Zero-point energy of ¹³³Cs¹³⁰Te from local energies

The ²Π state of ¹³³Cs¹³⁰Te, not rotating and with electron spin ignored, is modelled in cm⁻¹ on the whole line by

H = −0.2172 d²/dx² + V, V = 12150y² − 200y³ + 1200y⁴, y = 1 − e⁻ˣ < 1.

Here x = 0.92(r − 3.506) for a bond length r in Å, and the reduced mass 65.694 u gives the kinetic coefficient K = 0.2172. V was fitted to CCSD(T)/def2-TZVPP energies from 3.19 to 3.92 Å (rms error 0.4 cm⁻¹ about its unrounded minimum) and made to keep a single well outside that range; the rounded numbers define H.

Enclose the lowest eigenvalue E₀, and test the spectroscopic formulas for ¹³³Cs¹³⁰Te against it. All claims are about this model, not about experiment.

Bounds, including any figure marked "at least", are rounded outwards (lower ones down, upper ones up). Slacks and percentages come from the printed numbers.

Expanding, V = 12150(x² − 1.016x³ + 0.7068x⁴ + …). Perturbation theory then gives levels Y₀₀ + ωₑ(v + ½) − ωₑxₑ(v + ½)², with ωₑ = 2√(0.2172·12150) = 102.7420070, ωₑxₑ = 0.1904955 and Dunham's constant Y₀₀ = 0.0084785.

A Morse curve D(y − η)² has levels (2v + 1)√(KD)(1 − η) − K(v + ½)². With D = 12146.3 and η = 1.6×10⁻⁵, V minus that curve is about −3.109×10⁻⁶ + 0.3887y + 3.7y² − 200y³ + 1200y⁴, which is at least −0.0046 (lowest at y = −0.019). So

E₀ ≥ √(0.2172·12146.3)·0.999984 − 0.2172/4 − 0.0046 ≥ 51.303.

For A = d/dx + W(y), H = K A†A + U with U = V − KW² + K(1 − y)dW/dy, so E₀ ≥ min U. A linear W repeats the Morse comparison. A term wy² in W would cancel the −200y³ at w ≈ −1.95, and keeps U bounded below for |w| < √(1200/0.2172) = 74.3. Take

W = −0.5082 + 236.57y − 1.93y²,
U ≈ 51.3269 + 0.004289y − 5.265y² − 1.662y³ + 1199y⁴.

U has minima 51.3211 at y = −0.047 and 51.3212 at y = 0.047, so E₀ ≥ 51.321. That removes 62% of the Morse bound's slack. It is still 0.011 under the best upper bound below, 51.33182181. In an uncertified grid solution the discarded K⟨A†A⟩ accounts for under 10⁻⁵ cm⁻¹, and the rest is the mean of U above the bound.

From above, take φ = exp(−236.19x − 236.7e⁻ˣ). Integrating by parts, 473.4⟨yⁿ⁺¹⟩ = (1.02 − n)⟨yⁿ⟩ + n⟨yⁿ⁻¹⟩, so ⟨y⟩ = 0.002155, ⟨y²⟩ = 0.00211246957, ⟨y³⟩ = 4.730×10⁻⁶ and ⟨y⁴⟩ = 1.33672×10⁻⁵. The kinetic energy is 0.2172·236.19/2, and

E₀ ≤ ⟨H⟩ ≈ 25.6502340 + 25.6665052 − 0.0009459 + 0.0160407, at most 51.331834.

The local energy Hφ/φ ≈ 51.3547 + 1.028y − 19.04y² − 200y³ + 1200y⁴ has variance σ² = 0.0036545. Also V ≥ 12150y² − 0.1, which puts E₁ above 153.5. Temple's inequality, E₀ ≥ ⟨H⟩ − σ²/(E₁ − ⟨H⟩), then lowers ⟨H⟩ by 0.0036545/(153.5 − 51.331834) ≈ 0.0000358, to E₀ ≥ 51.331798.

Now multiply φ by a polynomial F(y). Any positive ψ gives Barta's bound E₀ ≥ min Hψ/ψ, which is the factorization with W = −ψ′/ψ; a linear program chooses F for it. Temple's bound uses the F of lowest energy (Ritz's). Each slack is the distance below 51.33182181, relative to the anharmonic shift |E₀ − ωₑ/2| = 0.0392.

degree ≤ | Barta | slack | Temple | slack | Ritz (upper) | time
0 | 50.997 | 854% | 51.331798 | 0.061% | 51.331834 | 100 ms
2 | 51.298 | 86% | 51.331797 | 0.063% | 51.331832 | 400 ms
4 | 51.3219 | 25% | 51.33182176 | 0.00013% | 51.33182182 | 500 ms
6 | 51.33168 | 0.36% | 51.33182180 | 2.6×10⁻⁵% | 51.33182181 | 600 ms
8 | 51.3318188 | 0.0077% | 51.33182180 | 2.6×10⁻⁵% | 51.33182181 | 1.2 s

Barta's certificate for degree ≤ 4 is F = 1 − 0.00173y + 0.065y² + 0.699y³ + 0.3y⁴. Its local energy dips to 51.32192 at y = −0.046 and 51.32199 at y = 0.044, while φ has an rms width of 0.046 in y. Sturm's theorem shows that neither F nor (H − 51.3219)(Fφ)/φ has a root with y ≤ 1.

Barta's bound passes Temple's for φ alone at degree 8. For ¹³³Cs¹³⁰Te the best enclosure is 51.33182180 ≤ E₀ ≤ 51.33182181 cm⁻¹. Hence ωₑ/2 = 51.3710 is too high by at least 0.039, ωₑ/2 − ωₑxₑ/4 = 51.32338 is too low by at least 0.0084 and ωₑ/2 − ωₑxₑ/4 + Y₀₀ = 51.3318581 is too high by at least 3.6×10⁻⁵.

Gaps and ratios use the printed bounds unless stated. Intermediate decimals and uncertified values are each rounded from full precision. The final lower bound is the table's at degree 6, and the worked certificates are lower rungs.